Consistent marginals for the spin-(1, ½) XXZ sawtooth chain with single-ion anisotropy

Each cell n ∈ ℤ has spins aₙ and bₙ of lengths 1 and ½ (ħ = 1), and

H = Σₙ [aˣₙbˣₙ + aʸₙbʸₙ + bˣₙaˣₙ₊₁ + bʸₙaʸₙ₊₁ + 0.5 (aᶻₙbᶻₙ + bᶻₙaᶻₙ₊₁) + 0.25 (aˣₙaˣₙ₊₁ + aʸₙaʸₙ₊₁) + 0.125 aᶻₙaᶻₙ₊₁ − 0.5 (aᶻₙ)²].

Bound the ground-state energy per cell, e, by requiring a cluster's density matrix to look translation invariant.

Gaps and percentages come from the printed, rounded numbers, unless stated otherwise.

On the consecutive sites a₁, b₁, a₂, b₂, a₃ (written a₁…a₃), sharing each term equally among its copies gives

K = (1/2) (aˣ₁bˣ₁ + aʸ₁bʸ₁ + aˣ₂bˣ₂ + aʸ₂bʸ₂ + bˣ₁aˣ₂ + bʸ₁aʸ₂ + bˣ₂aˣ₃ + bʸ₂aʸ₃) + (1/4) (aᶻ₁bᶻ₁ + aᶻ₂bᶻ₂ + bᶻ₁aᶻ₂ + bᶻ₂aᶻ₃) + (1/8) (aˣ₁aˣ₂ + aʸ₁aʸ₂ + aˣ₂aˣ₃ + aʸ₂aʸ₃) + (1/16) (aᶻ₁aᶻ₂ + aᶻ₂aᶻ₃) − (1/6) [(aᶻ₁)² + (aᶻ₂)² + (aᶻ₃)²],

whose translates add up to H. The lowest sectors of K begin at −1.430 for total Sᶻ = 0 (26 states), −1.382 for ±1 (22) and −1.4512 for ±2 (13). So e ≥ −1.4512 (bounds are verified and rounded outwards). Averaged over translations, the true state has the same reduced density matrix (marginal) on a₁b₁a₂ and a₂b₂a₃, and minimizing ⟨K⟩ under that condition raises the bound to −1.4308. To see what matters, each row below requires one more operator to have the same mean on all its copies in the cluster. Each was picked for its gain and simplicity, from up to 13 tried at that step.

operator | copies' means in the previous optimal density matrix | e ≥ | part of the full gain so far | lost if only this row is dropped (from unrounded values)
(aᶻₙ)² | 0.89, 0.78, 0.89 | −1.4414 | 48% | 81%
aˣₙbˣₙ + aʸₙbʸₙ | −0.48, −0.39 | −1.4348 | 80% | 37%
{aₙ·aₙ₊₁, aₙ₊₁·bₙ} (anticommutator) | −1.12, −1.32 | −1.4326 | 91% | 14%
bᶻₙaᶻₙ₊₁ | −0.293, −0.268 | −1.4310 | 99% | 8%

The multipliers of these conditions add terms that cancel between translates. Rounded, they give the certificate

K′ = 0.28 (aˣ₁bˣ₁ + aʸ₁bʸ₁) + 0.72 (aˣ₂bˣ₂ + aʸ₂bʸ₂) + 0.5 (bˣ₁aˣ₂ + bʸ₁aʸ₂) + 0.5 (bˣ₂aˣ₃ + bʸ₂aʸ₃) + 0.25 aᶻ₁bᶻ₁ + 0.25 aᶻ₂bᶻ₂ + 0.1 bᶻ₁aᶻ₂ + 0.4 bᶻ₂aᶻ₃ + 0.125 (aˣ₁aˣ₂ + aʸ₁aʸ₂) + 0.125 (aˣ₂aˣ₃ + aʸ₂aʸ₃) + 0.0625 aᶻ₁aᶻ₂ + 0.0625 aᶻ₂aᶻ₃ − 0.46 (aᶻ₂)² − 0.04 (aᶻ₃)² + 0.02 {a₁·a₂, a₂·b₁} − 0.02 {a₂·a₃, a₃·b₂}.

The lowest sectors of K′ begin at −1.427 for total Sᶻ = 0, −1.427 for ±1 and −1.43164 for ±2. So e ≥ −1.4317. The last row's −1.4310 uses the multipliers before rounding, and the full −1.4308 uses all the conditions, in separate certificates.

Matrix-product states of bond dimension χ give e ≤ −1.4259 (χ = 2), −1.42659 (χ = 4) and −1.42699 (χ = 8 to 32). The best product state found has −1.05664, so the correlation energy is about 0.37035. The table's three lower bounds impose no condition, equal means for the terms of H, and equal marginals. The gap from the third to −1.42699 is given relative to the correlation energy.

best cluster tried of each length | states | no condition | terms of H | marginals | gap | time
a₁b₁a₂ | 18 | −1.460 | −1.460 | −1.460 | 8.9% | 0.04 s
a₁…b₂ | 36 | −1.691 | −1.4412 | −1.4412 | 3.8% | 0.06 s
a₁…a₃ | 108 | −1.4512 | −1.4320 | −1.4308 | 1.0% | 0.1 s
a₁…b₃ | 216 | −1.562 | −1.4297 | −1.4289 | 0.52% | 0.2 s
a₁…a₄ | 648 | −1.446 | −1.42771 | −1.42722 | 0.062% | 2 s

Hence −1.42722 ≤ e ≤ −1.42699. The lower bound comes from the marginals on a₁…a₄, by a separate certificate that is not printed. On a₁…a₄, operators outside H close 68% of the gap left at −1.42771.

uncertified mean | optimum on 5 spins | on 7 | trial state
aˣₙbˣₙ + aʸₙbʸₙ | −0.434 | −0.435 | −0.435
bˣₙaˣₙ₊₁ + bʸₙaʸₙ₊₁ | −0.434 | −0.435 | −0.435
aᶻₙbᶻₙ | −0.274 | −0.277 | −0.278
bᶻₙaᶻₙ₊₁ | −0.274 | −0.277 | −0.278
aˣₙaˣₙ₊₁ + aʸₙaʸₙ₊₁ | 0.236 | 0.262 | 0.262
aᶻₙaᶻₙ₊₁ | 0.463 | 0.480 | 0.481
(aᶻₙ)² | 0.811 | 0.809 | 0.810
{aₙ·aₙ₊₁, aₙ₊₁·bₙ} | −1.131 | −1.191 | −1.193

The optimum has entropy 1.46 bits on a₁…a₃ but 2.13 on a₁b₁a₂, a drop that no translation-invariant state can have. On a₁…a₄ the drop is 0.29 bits.

With coefficient g on O = (aᶻₙ)², equal marginals within a₁…b₃ and freshly optimized trial states with χ ≤ 16 give:

g | e ≥ | e ≤ | product state | gap | ⟨O⟩ at the optimum | in the trial state
−0.25 | −1.2294 | −1.2281 | −0.8902 | 0.38% | 0.785 | 0.780
−0.5 | −1.4289 | −1.42699 | −1.05664 | 0.52% | 0.810 | 0.810
−0.75 | −1.6344 | −1.6325 | −1.2442 | 0.49% | 0.833 | 0.834
−1 | −1.8452 | −1.8435 | −1.4470 | 0.43% | 0.853 | 0.854
−1.5 | −2.27975 | −2.27877 | −1.87988 | 0.25% | 0.884 | 0.885